Bounds on the charge gap of a C₁₁H₁₁ radical with one hexagon in the Pariser–Parr–Pople model

The molecule is C₁₁H₁₁, with the SMILES [CH2]C=C(C=C)c1ccccc1. Its 11 carbons, numbered in that order, have one π orbital each, and the 11 bonds are 1–2–3–4–5, 6–7–8–9–10–11, 3–6 and 6–11. The Hamiltonian is H = −t Σ hᵢⱼ + U Σ nᵢ↑nᵢ↓ + Σ Vᵢⱼ(nᵢ − 1)(nⱼ − 1), where hᵢⱼ = Σσ (c†ᵢσ cⱼσ + h.c.) hops along a bond. Here t = 2.4 eV and U = 8 eV. The geometry is idealized as flat, with bonds of 1.4 Å, regular rings, radial bonds from the rings and 120° angles in the chains; 1–2–3–6, 6–3–4–5 and 2–3–6–7 are trans. The last sum has each pair of atoms once. At r Å apart, Vᵢⱼ is the screened form U/(2√(1 + 0.6117r²)) rounded to 0.01 eV, which at the shortest distances gives 2.70 eV at 1.40 Å, 1.87 eV at 2.42 Å and 1.66 eV at 2.80 Å.

E(N) is the lowest energy of this finite lattice model with N π electrons and any spin. We bound Δ = E(12) + E(10) − 2E(11), the model's ionization energy less its electron affinity.

Bounds are rounded outwards (lower ones down, upper ones up). Differences and percentages come from the printed numbers.

The Hückel levels are ±5.3666, ±4.1569, ±2.4000 (three times) and 0 eV, so 11 free electrons leave an open shell, with one in the orbital at 0 eV. Atom by atom, the frontier orbital is (0.52, 0, −0.52, 0, 0.52, 0, 0.26, 0, −0.26, 0, 0.26) at 0 eV. The interaction alone is least for occupations such as 11111111110, 11111111111 and 21111111111, with 10, 11 and 12 electrons. The graph is bipartite, so particle–hole symmetry gives E(12) = E(10) + 8 eV.

energy | N = 10 | N = 11 | N = 12 | second difference
free electrons | −33.4470 | −33.4470 | −33.4470 | 0.0000
least interaction energy | 0 | 0 | 8 | 8
best determinant found (upper bounds) | −21.258 | −19.273 | −13.258 | 4.030
Lanczos vector (upper bounds) | −23.517 | −21.294 | −15.517 | 3.554

The Lanczos vectors have spins 0, 1/2 and 0. To prove Δ > 0, lower bounds on E(10) and E(12) must add up to more than 2×(−21.294) = −42.588 eV. For each N we minimize ⟨H⟩ over moments for which ⟨A†B⟩ is a positive semidefinite matrix and ⟨A†(Σnᵢ − N)⟩ = 0, averaging over the symmetry (1↔5, 2↔4, 7↔11, 8↔10), and verify the dual solution in interval arithmetic. For N = 11 every multiplet has a member with total Sᶻ = ½, so that is fixed too. Rung 0 draws A and B from 1, cᵢσ, nᵢ, nᵢ↑nᵢ↓, cᵢ↑cᵢ↓ and the spins Sᵢ, and each later rung adds a family, all together with adjoints, spin-rotated images and i ↔ j.

rung | added | most moments | seconds | E(10) ≥ | E(11) ≥ | E(12) ≥ | Δ ≥ | Δ ≤
0 | – | 258 | 0.4 | −33.961 | −33.447 | −25.961 | −17.334 | 27.860
1 | nᵢ↓cᵢ↑ on the 11 atoms | 347 | 0.6 | −26.197 | −23.550 | −18.197 | −1.806 | 8.066
2 | c†ᵢσ cⱼσ′ and cᵢσ cⱼσ′ on the 11 bonds | 827 | 2.8 | −24.990 | −22.456 | −16.990 | 0.608 | 5.878
3 | Sᶻᵢcⱼ↑ + S⁻ᵢcⱼ↓ on the 11 bonds | 1116 | 5.1 | −24.402 | −21.912 | −16.402 | 1.784 | 4.790
4 | nᵢcⱼ↑ on the 11 bonds | 1578 | 15 | −24.248 | −21.777 | −16.248 | 2.092 | 4.520
5 | c†ⱼ↓cᵢ↑cᵢ↓ on the 11 bonds | 2208 | 34 | −24.075 | −21.681 | −16.075 | 2.438 | 4.328

Rung 2 is the first to prove Δ > 0. By the last, 11 electrons are favoured over both 10 and 12 for every chemical potential between −21.294 + 24.075 = 2.781 and −16.075 + 21.294 = 5.219 eV. The last brackets on the three energies are 0.558, 0.387 and 0.558 eV wide, which makes that on Δ 1.890 eV wide, or 53% of the trial states' |Δ|.

Rung 5 gives these bounds when it is told less about the sector.

rung 5 with | E(10) ≥ | E(11) ≥ | E(12) ≥ | Δ ≥ | Δ ≤
no condition on Sᶻ | −24.075 | −21.830 | −16.075 | 2.438 | 4.626
only ⟨Σnᵢ⟩ = N | −24.075 | −21.830 | −16.075 | 2.438 | 4.626

These are some of the last rung's uncertified moments, with the symmetry-averaged trial states' in brackets.

moment | N = 10 | N = 11 | N = 12
⟨n₁⟩ | 0.858 (0.837) | 1.000 (1.000) | 1.142 (1.163)
⟨n₂⟩ | 0.947 (0.948) | 1.000 (1.000) | 1.053 (1.052)
⟨n₃⟩ | 0.813 (0.761) | 1.000 (1.000) | 1.187 (1.239)
⟨n₆⟩ | 0.956 (0.981) | 1.000 (1.000) | 1.044 (1.019)
⟨n₇⟩ | 0.921 (0.930) | 1.000 (1.000) | 1.079 (1.070)
⟨n₈⟩ | 0.940 (0.962) | 1.000 (1.000) | 1.060 (1.038)
⟨n₉⟩ | 0.897 (0.905) | 1.000 (1.000) | 1.103 (1.095)
Σ⟨nᵢ↑nᵢ↓⟩ | 1.347 (1.471) | 1.690 (1.758) | 2.347 (2.471)

For the plain Hubbard model on the same graph, in units of t, rung 5 gives:

model | E(10) | E(11) | E(12) | Δ ≥ | trial Δ | Δ ≤
Hubbard, U = 1t | [−11.854, −11.827] | [−11.471, −11.445] | [−10.854, −10.827] | 0.182 | 0.236 | 0.288
Hubbard, U = 2t | [−10.209, −10.100] | [−9.457, −9.366] | [−8.209, −8.100] | 0.314 | 0.532 | 0.714
Hubbard, U = 4t | [−8.015, −7.668] | [−6.641, −6.394] | [−4.015, −3.668] | 0.758 | 1.452 | 1.946